Positive kernels for the spin-½ chain with Heisenberg couplings 3/(4r² − 1) and short-range Ising bonds

Each site n ∈ ℤ has a spin Sₙ of length ½ (ħ = 1), and

H = Σₙ Σᵣ J(r) Sₙ·Sₙ₊ᵣ + Σₙ [−0.5 SᶻₙSᶻₙ₊₁],

with J(r) = 3/(4r² − 1) for every r ≥ 1. Bound the ground-state energy per site, e, with no cut-off on the range.

Bounds are rounded outwards (lower ones down, upper ones up), and each term of a lower bound, such as the self-energy, is rounded down. Gaps and percentages come from the printed numbers.

For a block of ℓ adjacent spins with total spin T, let Q(ℓ) = T² ≥ 0. Summed over positions, it holds each pair at distance r < ℓ with weight 2(ℓ − r), and each Sₙ² with weight ℓ. Since J = 1, 1/5, 3/35, 1/21, 1/33, 3/143, … is convex, the numbers a(ℓ) = [J(ℓ − 1) − 2J(ℓ) + J(ℓ + 1)]/2 are positive: a(4) = 4/385, a(5) = 4/1001, a(6) = 4/2145, a(7) ≈ 0.000987, …. Per site, the sum of a(ℓ)Q(ℓ) over ℓ ≥ 4 is ½G(0) Sₙ² + Σᵣ G(r) Sₙ·Sₙ₊ᵣ, where G equals J for r ≥ 3 and continues inwards along a straight line, G(2) = 13/105, G(1) = 17/105 and G(0) = 1/5. G is called a positive kernel because this operator is nonnegative. Odd blocks have half-integer spin and Q ≥ 3/4, so it is even at least (3/4)[a(5) + a(7) + …] ≥ 0.0042.

Taking that operator out of H leaves J − G = 88/105 at r = 1 and 8/105 at r = 2, the short-range terms, and the self-energy −(1/10) Sₙ² = −3/40. Apart from that constant, this is the sum of the translates of

K = (44/105) (S₁·S₂ + S₂·S₃) + (8/105) S₁·S₃ − (1/4) (Sᶻ₁Sᶻ₂ + Sᶻ₂Sᶻ₃),

and so at least K's lowest level per site. The sectors of K begin at −0.32252 for total Sᶻ = ±½ (3 states) and 29/280 ≈ 0.104 for ±3/2 (1). So e ≥ −0.3226 − 0.075 + 0.0042 = −0.3934.

A matrix-product state of bond dimension 24, with blocks of over 49 spins bounded piecewise by Cauchy–Schwarz, gives e ≤ −0.348. It has ⟨Q(4)⟩ = 0.79, ⟨Q(5)⟩ = 0.93, ⟨Q(6)⟩ = 0.90, ⟨Q(7)⟩ = 1.00 and ⟨Q(12)⟩ = 1.11. Its Σ a(ℓ)[⟨Q(ℓ)⟩ − min Q(ℓ)] over 4 ≤ ℓ ≤ 49 is 0.0123, which is 27% of the gap from −0.348 down to −0.3934.

Using only blocks with ℓ ≥ 6 gives G(0), …, G(4) ≈ 0.0769, 0.0676, 0.0583, 0.04895, 0.0396, so J − G ≈ 0.9324, 0.1417, 0.0368, 0.0080. Sharing each remaining term unevenly among its copies on five spins gives

K = 0.15 S₁·S₂ + 0.3162 S₂·S₃ + 0.3162 S₃·S₄ + 0.15 S₄·S₅ + 0.1417 S₂·S₄ + 0.0184 S₁·S₄ + 0.0184 S₂·S₅ + 0.008 S₁·S₅ − 0.1 Sᶻ₁Sᶻ₂ − 0.15 Sᶻ₂Sᶻ₃ − 0.15 Sᶻ₃Sᶻ₄ − 0.1 Sᶻ₄Sᶻ₅.

The sectors of K begin at −0.3409 for total Sᶻ = ±½, −0.221 for ±3/2 and 6189/40000 ≈ 0.155 for ±5/2. So e ≥ −0.3409 − 0.0289 (self-energy) + 0.0012 (odd blocks) − 0.0001 (rounding of the couplings) = −0.3687.

Below, couplings that fit in a cluster are bounded by minimizing over density matrices with equal left and right marginals. The longer ones are each set to their least value, −0.75 J(r), or absorbed in a kernel that equals J at those distances. It is the straight line, or an optimized one that may hold any squares of weighted sums of 25 adjacent spins and reweight the odd blocks. A gap is the distance to −0.348 as a fraction of |e| ≈ 0.348.

spins | ΣJ beyond the cluster | bond by bond | gap | straight line | gap | optimized | gap | its time
3 | 0.30 | −0.597 | 72% | −0.3933 | 13% | −0.392 | 13% | 0.1 s
4 | 0.21 | −0.575 | 65% | −0.393 | 13% | −0.392 | 13% | 0.2 s
5 | 0.17 | −0.488 | 40% | −0.3683 | 5.8% | −0.368 | 5.7% | 0.2 s
6 | 0.14 | −0.480 | 38% | −0.3682 | 5.8% | −0.368 | 5.7% | 0.3 s
7 | 0.12 | −0.444 | 28% | −0.360 | 3.4% | −0.360 | 3.4% | 0.4 s
8 | 0.10 | −0.440 | 26% | −0.360 | 3.4% | −0.360 | 3.4% | 3 s

Altogether −0.360 ≤ e ≤ −0.348. The lower bound comes from the table's optimized entry for eight spins, by a separate certificate that is not printed. On eight spins the optimized kernel leaves a gap of 0.012, 7.7 times smaller than the 0.092 from bounding far bonds one by one. The kernels there, and the uncertified means of Sₙ·Sₙ₊ᵣ, are:

r | J | straight-line G | optimized G | mean with the optimized G | in the trial state
0 | – | 0.032 | 0.032 | – | –
1 | 1.0 | 0.029 | 0.030 | −0.451 | −0.438
2 | 0.20 | 0.027 | 0.028 | 0.191 | 0.176
3 | 0.086 | 0.024 | 0.026 | −0.180 | −0.142
4 | 0.048 | 0.022 | 0.023 | 0.145 | 0.100
5 | 0.030 | 0.019 | 0.020 | −0.180 | −0.089
6 | 0.021 | 0.017 | 0.018 | 0.191 | 0.071
7 | 0.015 | 0.014 | 0.015 | −0.451 | −0.066